Foreseeing from small pieces where a 2-RDM bound needs help: 8 electrons in 8 orbitals of lithium acetylide with its C2–C3 bond stretched to 2.35 Å

Lithium acetylide (C₂HLi, SMILES [Li]C#C, with its heavy atoms numbered from the left), with its C2–C3 bond stretched from 1.21 to 2.35 Å. It lies along z. Bond lengths in Å: Li–C2 1.84. We keep 8 electrons in 8 localized RHF/cc-pVDZ orbitals, and freeze the other 8. Filled in the mean field: 1 = σ(Li–C2), 2 = sp(C3), 3 = πx(Li–C2–C3), 4 = πy(Li–C2–C3). Empty: 5 = πx*(C2–C3), 6 = πy*(C2–C3), 7 = σ*(Li–C2), 8 = pz(C2).

H = Σ h_pq E_pq + ½ Σ (pq|rs)(E_pq E_rs − δ_qr E_ps), where E_pq = a_p†a_q + b_p†b_q, and a and b annihilate up and down electrons. Our bounds are for this finite model, defined by these rounded integrals, with h_pq = h_qp, (pq|rs) = (qp|rs) = (rs|pq) and all others zero. Repulsion integrals under 10 were replaced by their mean field. All energies are in millihartree.
h11 = −3200, h22 = −2905, h33 = −2526, h44 = −2526, h55 = −2546, h66 = −2546, h77 = −1578, h88 = −2988, h12 = −69, h17 = 331, h18 = 107, h27 = 15, h28 = 90, h35 = −198, h46 = −198, h78 = −36
(11|11) = 569, (11|22) = 255, (11|33) = 397, (11|44) = 397, (11|55) = 313, (11|66) = 313, (11|77) = 293, (11|88) = 549, (22|22) = 612, (22|33) = 314, (22|44) = 314, (22|55) = 462, (22|66) = 462, (22|77) = 174, (22|88) = 339, (33|33) = 346, (33|44) = 320, (33|55) = 336, (33|66) = 314, (33|77) = 234, (33|88) = 402, (44|44) = 346, (44|55) = 314, (44|66) = 336, (44|77) = 234, (44|88) = 402, (55|55) = 453, (55|66) = 415, (55|77) = 193, (55|88) = 354, (66|66) = 453, (66|77) = 193, (66|88) = 354, (77|77) = 220, (77|88) = 276, (88|88) = 616
(13|13) = 65, (14|14) = 65, (15|15) = 35, (16|16) = 35, (17|17) = 36, (18|18) = 104, (23|23) = 27, (24|24) = 27, (25|25) = 63, (26|26) = 63, (28|28) = 48, (34|34) = 13, (35|35) = 130, (36|36) = 10, (37|37) = 13, (38|38) = 19, (45|45) = 10, (46|46) = 130, (47|47) = 13, (48|48) = 19, (56|56) = 19, (58|58) = 15, (68|68) = 15, (78|78) = 12
(11|17) = −92, (11|18) = 33, (11|28) = −68, (11|35) = 145, (11|46) = 145, (11|78) = −12, (22|17) = −20, (22|18) = −51, (22|27) = −15, (22|28) = 90, (22|35) = −113, (22|46) = −113, (33|17) = −50, (33|18) = −10, (33|28) = −17, (33|35) = 53, (33|46) = 45, (44|17) = −50, (44|18) = −10, (44|28) = −17, (44|35) = 45, (44|46) = 53, (55|17) = −38, (55|18) = −25, (55|28) = 44, (55|35) = −65, (55|46) = −55, (66|17) = −38, (66|18) = −25, (66|28) = 44, (66|35) = −55, (66|46) = −65, (77|17) = −18, (77|18) = 23, (77|28) = −24, (77|35) = 56, (77|46) = 56, (88|17) = −95, (88|18) = −27, (88|28) = −62, (88|35) = 111, (88|46) = 111
(12|18) = −24, (13|15) = 48, (13|57) = −10, (14|16) = 48, (14|67) = −10, (17|28) = 16, (17|35) = −32, (17|46) = −32, (18|35) = 16, (18|46) = 16, (18|78) = −23, (23|25) = −38, (23|58) = −14, (24|26) = −38, (24|68) = −14, (25|58) = 16, (26|68) = 16, (28|35) = −62, (28|46) = −62, (34|56) = 11, (35|46) = 109, (36|45) = 10, (38|58) = 11, (48|68) = 11

We want to raise a lower bound on the energy E of the lowest singlet. In a large molecule, trying every condition would be too slow. Can small pieces of it, as in the method of increments, tell us which to add? The variational 2-RDM (two-electron reduced density matrix) lower bound, or bootstrap, is a semidefinite program. Its unknowns are the one- and two-body moments (expectation values), and it minimizes ⟨H⟩ under conditions that the true state meets. The moments that it finds, the minimizer, need not be those of any state. They can be taken real, and averaged over spin rotations and the changes of orbitals' signs that leave H unchanged. We start with the sum rules ⟨N⟩ = 8, ⟨E_pq N⟩ = 8⟨E_pq⟩ and ⟨S²⟩ = 0, and with ⟨O†O⟩ ≥ 0 for every O that removes two electrons (the P condition), adds two (Q) or moves one (G). At each step we try several further conditions, and keep the cheapest that gains at least half as much as the best.

For orbital 1, say, α1 = a1†a1, β1 = b1†b1, α1′ = 1 − α1, n1 = E11, m1 = 2 − n1, S1 is its spin, and z1, s1 and d1 project on zero, single and double occupation. A configuration lists the number of electrons in each orbital. The upper bound comes from a trial state, here the lowest singlet eigenvector, at −13059.037. Its main configurations, with their weights rounded down, are 22220000 54.1%, 22022000 5.9%, 22200200 5.9%, 21220001 4.8%, 22111100 4.6%, 21121001 4.1%. Numbers are computed in floating point unless they are called proved. Proved bounds are rounded outwards. Unproved energies and gains can be off by 1 in their last digit, as we round them so that they add up. Working uses the printed numbers, an expectation value given without working uses the unrounded moments, and a 0 may be a small number rounded.

We group each empty orbital with the filled one with which it has the largest exchange integral (pq|pq), which gives {1,7,8}, {2}, {3,5} and {4,6}. A piece is a few of these groups, with the other orbitals frozen at their mean-field occupations. P, Q and G are exact for two electrons or two holes, so the error starts with pairs of groups. We compare them with the lowest singlet of each such piece that has two to four empty orbitals.
piece | filled orbitals | largest integral that excites both | gap
{1,2,7,8} | σ(Li–C2) and sp(C3) | (17|28) = 16 | 0.098
{1,3,5,7,8} | σ(Li–C2) and πx(Li–C2–C3) | (17|35) = −32 | 2.293
{1,4,6,7,8} | σ(Li–C2) and πy(Li–C2–C3) | (17|46) = −32 | 2.293
{3,4,5,6} | πx(Li–C2–C3) and πy(Li–C2–C3) | (35|46) = 109 | 20.157
If these errors simply added, the whole bound's would be 24.841.

Step 1. P, Q and G give −13096.862, which leaves a gap of 37.825. We show a few of the moments, rounded, in units of 10⁻³. We mostly pick ones that differ a lot from the trial state's, or that a test below depends on.
moment | meaning | trial state | minimizer
z2 | sp(C3) empty | 10 | 39
m3m4 | holes in πx(Li–C2–C3) times holes in πy(Li–C2–C3) | 188 | 110
m4n6 | holes in πy(Li–C2–C3) times electrons in πy*(C2–C3) | 553 | 652
S2·S5 | spin correlation of sp(C3) and πx*(C2–C3) | 19 | 34
S3·S4 | spin correlation of πx(Li–C2–C3) and πy(Li–C2–C3) | −35 | −73
E53 | an electron from πx(Li–C2–C3) to πx*(C2–C3) | −122 | −93
E64 | an electron from πy(Li–C2–C3) to πy*(C2–C3) | −122 | −93
Against the trial state, the minimizer changes the terms of H that move no electrons by +21.56. Among the others, it saves most on moving an electron from πx(Li–C2–C3) to πx*(C2–C3) (−17.18), then an electron from πy(Li–C2–C3) to πy*(C2–C3) (−17.18), then two electrons from sp(C3) and πx(Li–C2–C3) to πx*(C2–C3) and pz(C2) (−11.05).

To find the numbered tests, we scan thousands of simple inequalities at the minimizer, and pick a few that it breaks, favouring short ones with a large estimated gain.

Erdahl's T2 condition is ⟨O†O + OO†⟩ ≥ 0 for any sum O of products of a creator followed by two annihilators. The three-body terms cancel.
(1) This tests the spins and occupations of sp(C3), πx*(C2–C3) and pz(C2) with the T2 operators u = b2†a2a8, v = b5†a5a8 and w = b6†a6a8, writing (u,v) for ⟨u†v + vu†⟩.
(u,u) = ⟨α2β2′α8 + α2′β2α8′⟩ = ⟨½ m2 − z2 + ⅔ S2·S8⟩ = ½(233) − 39 + ⅔(−115) ≈ 0.8
(v,v) = ⟨α5β5′α8 + α5′β5α8′⟩ = ⟨½ n5 − d5 + ⅔ S5·S8⟩ = ½(406) − 126 + ⅔(−47) ≈ 46
(w,w) = ⟨α6β6′α8 + α6′β6α8′⟩ = ⟨½ n6 − d6 + ⅔ S6·S8⟩ = ½(406) − 126 + ⅔(−47) ≈ 46
(u,v) = ⟨−a2†b5†b2a5⟩ = ⟨⅔ S2·S5⟩ = ⅔(34) ≈ 22.7
(u,w) = ⟨−a2†b6†b2a6⟩ = ⟨⅔ S2·S6⟩ = ⅔(34) ≈ 22.7
(v,w) = ⟨−a5†b6†b5a6⟩ = ⟨⅔ S5·S6⟩ = ⅔(−45) = −30
For O = 2u − v − w, (O,O) = 4(0.8) + 46 + 46 − 4(22.7) − 4(22.7) + 2(−30) ≈ −146, which is impossible. The trial state gives 74.

(2) An odd number of electrons in πx(Li–C2–C3), πy(Li–C2–C3) and πy*(C2–C3) leaves a net spin. With Y = m3 + m4 − n6 − 1 and T = S3 + S4 + S6, Y + 2Tz is odd, so its square is at least 1, and averaging over rotations gives 3Y² + 4T² ≥ 3.
⟨Y²⟩ = ⟨1 − m3 − m4 + 3 n6 + 2 z3 + 2 z4 + 2 d6 + 2 m3m4 − 2 m3n6 − 2 m4n6⟩ = 1000 − 416 − 416 + 3(406) + 2(123) + 2(123) + 2(126) + 2(110) − 2(155) − 2(652) = 736
⟨T²⟩ = ⟨¾ s3 + ¾ s4 + ¾ s6 + 2 S3·S4 + 2 S3·S6 + 2 S4·S6⟩ = ¾(170) + ¾(170) + ¾(153) + 2(−73) + 2(−15) + 2(−38) ≈ 118
⟨3Y² + 4T² − 3⟩ = 3(736) + 4(118) − 3000 = −320, which is impossible. The trial state gives 238.

T1 is like T2, but for products of three annihilators. Braces limit O to some orbitals. Doublet or quartet limits O to that spin. We can ask that a few orbitals have a positive reduced density matrix, with only the electron numbers and spins that the other orbitals can complete. Its higher moments are new unknowns, shared with any other condition on those orbitals.
A condition's cost is its number of Lagrange multipliers: one for an equation or inequality, and r(r + 1)/2 for each spin block with r rows, which makes 6304 for P, Q and G. Its gain is the rise in the bound when we add it and solve again. Its gain in its piece is defined in the same way, for the piece made of its own orbitals, with the conditions kept so far that lie there.
condition | cost | gain in its piece | gain
T1 on {1,2,7,8} | 220 | 0.097 | 1.210
T1 on {3,4,5,6} | 220 | 1.884 | 1.435
quartet T2 on {3,4,5,6} | 300 | 1.884 | 1.439
T1 on {1,3,5,7,8} | 875 | 1.335 | 1.473
T1 on {1,4,6,7,8} | 875 | 1.335 | 1.473
density matrix of {1,2,7,8} | 945 | 0.098 | 4.937
quartet T2 on {1,3,5,7,8} | 1275 | 1.722 | 1.780
quartet T2 on {1,4,6,7,8} | 1275 | 1.722 | 1.780
We keep the density matrix of {1,2,7,8}, and the gap falls to 32.888.

Step 2.
moment | meaning | trial state | minimizer
z2 | sp(C3) empty | 10 | 36
m3m4 | holes in πx(Li–C2–C3) times holes in πy(Li–C2–C3) | 188 | 106
S2·S6 | spin correlation of sp(C3) and πy*(C2–C3) | 19 | 32
S3·S4 | spin correlation of πx(Li–C2–C3) and πy(Li–C2–C3) | −35 | −68
E53 | an electron from πx(Li–C2–C3) to πx*(C2–C3) | −122 | −91

The negative eigenvalues of the whole T1 matrix, over spin orbitals, add up to −1255 in those units, with most weight on products of the orbitals 256 (10%), 348 (7%), 345 (7%) and 346 (7%). Those of T2 add up to −5950, led by 2†34 (4%), 3†26 (4%), 4†25 (4%) and 5†46 (2%).

(3) This tests the amplitude for moving two electrons from sp(C3) and πx(Li–C2–C3) to πx*(C2–C3) and pz(C2) with the T2 operators u = b2†a2a8, v = b6†a6a8 and w = b5†a2a3.
(u,u) = ⟨α2β2′α8 + α2′β2α8′⟩ = ⟨½ m2 − z2 + ⅔ S2·S8⟩ = ½(231) − 36 + ⅔(−115) ≈ 2.8
(v,v) = ⟨α6β6′α8 + α6′β6α8′⟩ = ⟨½ n6 − d6 + ⅔ S6·S8⟩ = ½(405) − 129 + ⅔(−38) ≈ 48
(w,w) = ⟨α2α3β5′ + α2′α3′β5⟩ = ⟨1 − ½ m2 − ½ m3 − ½ n5 + ¼ m2m3 + ¼ m2n5 + ¼ m3n5 + ⅓ S2·S3 + ⅓ S2·S5 + ⅓ S3·S5⟩ = 1000 − ½(231) − ½(407) − ½(405) + ¼(178) + ¼(190) + ¼(652) + ⅓(−33) + ⅓(32) + ⅓(−40) ≈ 720
(u,v) = ⟨−a2†b6†b2a6⟩ = ⟨⅔ S2·S6⟩ = ⅔(32) ≈ 21.3
(u,w) = ⟨−a8†b5†b2a3⟩ = ⟨−⅓ E52E83 − ⅙ E82E53⟩ = −⅓(9) − ⅙(410) ≈ −71
(v,w) = 0
For O = 10u − 3v + w, (O,O) = 100(2.8) + 9(48) + 720 − 60(21.3) + 20(−71) − 6(0) = −1266, which is impossible. The trial state gives 1952.

condition | cost | gain in its piece | gain
quartet T2 on {1,2,7,8} | 300 | 0.000 | 0.000
quartet T2 on {3,4,5,6} | 300 | 1.884 | 1.370
T1 on {1,4,6,7,8} | 875 | 1.335 | 0.364
T1 on {2,3,4,5,6} | 875 | 2.031 | 2.825
quartet T2 on {1,3,5,7,8} | 1275 | 1.722 | 0.230
We keep T1 on {2,3,4,5,6}, and the gap falls to 30.063.

Step 3.
moment | meaning | trial state | minimizer
d8 | pz(C2) doubly occupied | 12 | 34
S3·S4 | spin correlation of πx(Li–C2–C3) and πy(Li–C2–C3) | −35 | −65
S5·S6 | spin correlation of πx*(C2–C3) and πy*(C2–C3) | −35 | −58
E53 | an electron from πx(Li–C2–C3) to πx*(C2–C3) | −122 | −102
E64 | an electron from πy(Li–C2–C3) to πy*(C2–C3) | −122 | −102

T2′ extends T2 by letting each of its two squares add its own single annihilators, on any of the same orbitals, to O.
From here on, if no candidate gains much, we also try T2′ on one or two pieces of three groups, which we pick by an estimate on the whole molecule.
condition | cost | gain in its piece | gain
T1 on {3,4,5,6} | 220 | 1.884 | 0.000
quartet T2 on {1,2,7,8} | 300 | 0.000 | 0.000
quartet T2 on {3,4,5,6} | 300 | 1.884 | 0.144
quartet T2 on {1,3,5,7,8} | 1275 | 1.722 | 0.153
quartet T2 on {1,4,6,7,8} | 1275 | 1.722 | 0.153
T1 on {1,2,3,5,7,8} | 2695 | 5.251 | 2.105
T1 on {1,2,4,6,7,8} | 2695 | 5.251 | 2.105
T2′ on {2,3,4,5,6} | 10455 | 7.389 | 7.197
T2′ on {1,2,4,6,7,8} | 30201 | 10.313 | 4.398
The last addition has cut the gain of quartet T2 on {3,4,5,6} from 1.370 to 0.144. We keep T2′ on {2,3,4,5,6}, and the gap falls to 22.866.

Step 4.
moment | meaning | trial state | minimizer
m3 | holes in πx(Li–C2–C3) | 358 | 409
m4 | holes in πy(Li–C2–C3) | 358 | 409
n8 | electrons in pz(C2) | 240 | 278
E53 | an electron from πx(Li–C2–C3) to πx*(C2–C3) | −122 | −114
E64 | an electron from πy(Li–C2–C3) to πy*(C2–C3) | −122 | −114
Against the trial state, the minimizer changes the terms of H that move no electrons by +26.28. Among the others, it saves most on moving an electron from πx(Li–C2–C3) to πx*(C2–C3) (−14.95), then an electron from πy(Li–C2–C3) to πy*(C2–C3) (−14.95), then an electron from sp(C3) to pz(C2) (−8.48).

The negative eigenvalues of T1 add up to −450, led by 258 (8%), 268 (8%), 288 (4%) and 158 (4%). Those of T2 add up to −1735, led by 3†28 (3%), 4†28 (3%), 2†28 (2%) and 3†25 (2%).

condition | cost | gain in its piece | gain
T1 on {1,2,7,8} | 220 | 0.000 | 0.000
T1 on {1,4,6,7,8} | 875 | 1.335 | 0.150
density matrix of {3,4,5,6} | 945 | 20.157 | 0.238
quartet T2 on {1,3,5,7,8} | 1275 | 1.722 | 0.116
quartet T2 on {1,2,3,5,7,8} | 4095 | 5.328 | 0.548
quartet T2 on {1,2,4,6,7,8} | 4095 | 5.328 | 0.548
T2′ on {1,2,3,5,7,8} | 30201 | 10.313 | 2.676
T2′ on {1,2,4,6,7,8} | 30201 | 10.313 | 2.676
We keep T2′ on {1,2,3,5,7,8}, and the gap falls to 20.190.

Step 5.
moment | meaning | trial state | minimizer
m3 | holes in πx(Li–C2–C3) | 358 | 398
m4 | holes in πy(Li–C2–C3) | 358 | 403
S4·S5 | spin correlation of πy(Li–C2–C3) and πx*(C2–C3) | −12 | −24
E53 | an electron from πx(Li–C2–C3) to πx*(C2–C3) | −122 | −105
E64 | an electron from πy(Li–C2–C3) to πy*(C2–C3) | −122 | −120

condition | cost | gain in its piece | gain
T1 on {3,4,5,6} | 220 | 1.884 | 0.000
quartet T2 on {1,4,6,7,8} | 1275 | 1.722 | 0.162
quartet T2 on {1,2,4,6,7,8} | 4095 | 5.328 | 0.636
T2′ on {1,3,5,7,8} | 10455 | 2.221 | 0.000
T2′ on {1,2,4,6,7,8} | 30201 | 10.313 | 3.050
We keep T2′ on {1,2,4,6,7,8}, and the gap falls to 17.140.

At two of the five steps, a condition with the largest gain in its piece also gained most in the whole. These five additions cost 72677. Leaving out each addition in turn would lose 0.218, 0.024, 4.813, 3.050 and 3.050. For comparison, P, Q and G would leave 23.172 with all of T1 at a cost of 15792, or 7.489 with all of T2′ at a cost of 164856.

For the conditions that we kept, the Lagrange multipliers write H as a constant plus terms with nonnegative expectation values (a sum-of-squares certificate, too long to print). Rounding them and the trial state, checking in exact arithmetic and rounding the result outwards proves −13076.177 ≤ E ≤ −13059.036.
Evaluating the certificate in the trial state shows where the remaining gap is, rounded so as to add up: 0.203 in P, 1.110 in Q, 7.011 in G, 0.242 in the density matrix of {1,2,7,8}, 0.105 in T1 on {2,3,4,5,6}, 3.299 in T2′ on {2,3,4,5,6}, 2.585 in T2′ on {1,2,3,5,7,8} and 2.585 in T2′ on {1,2,4,6,7,8}.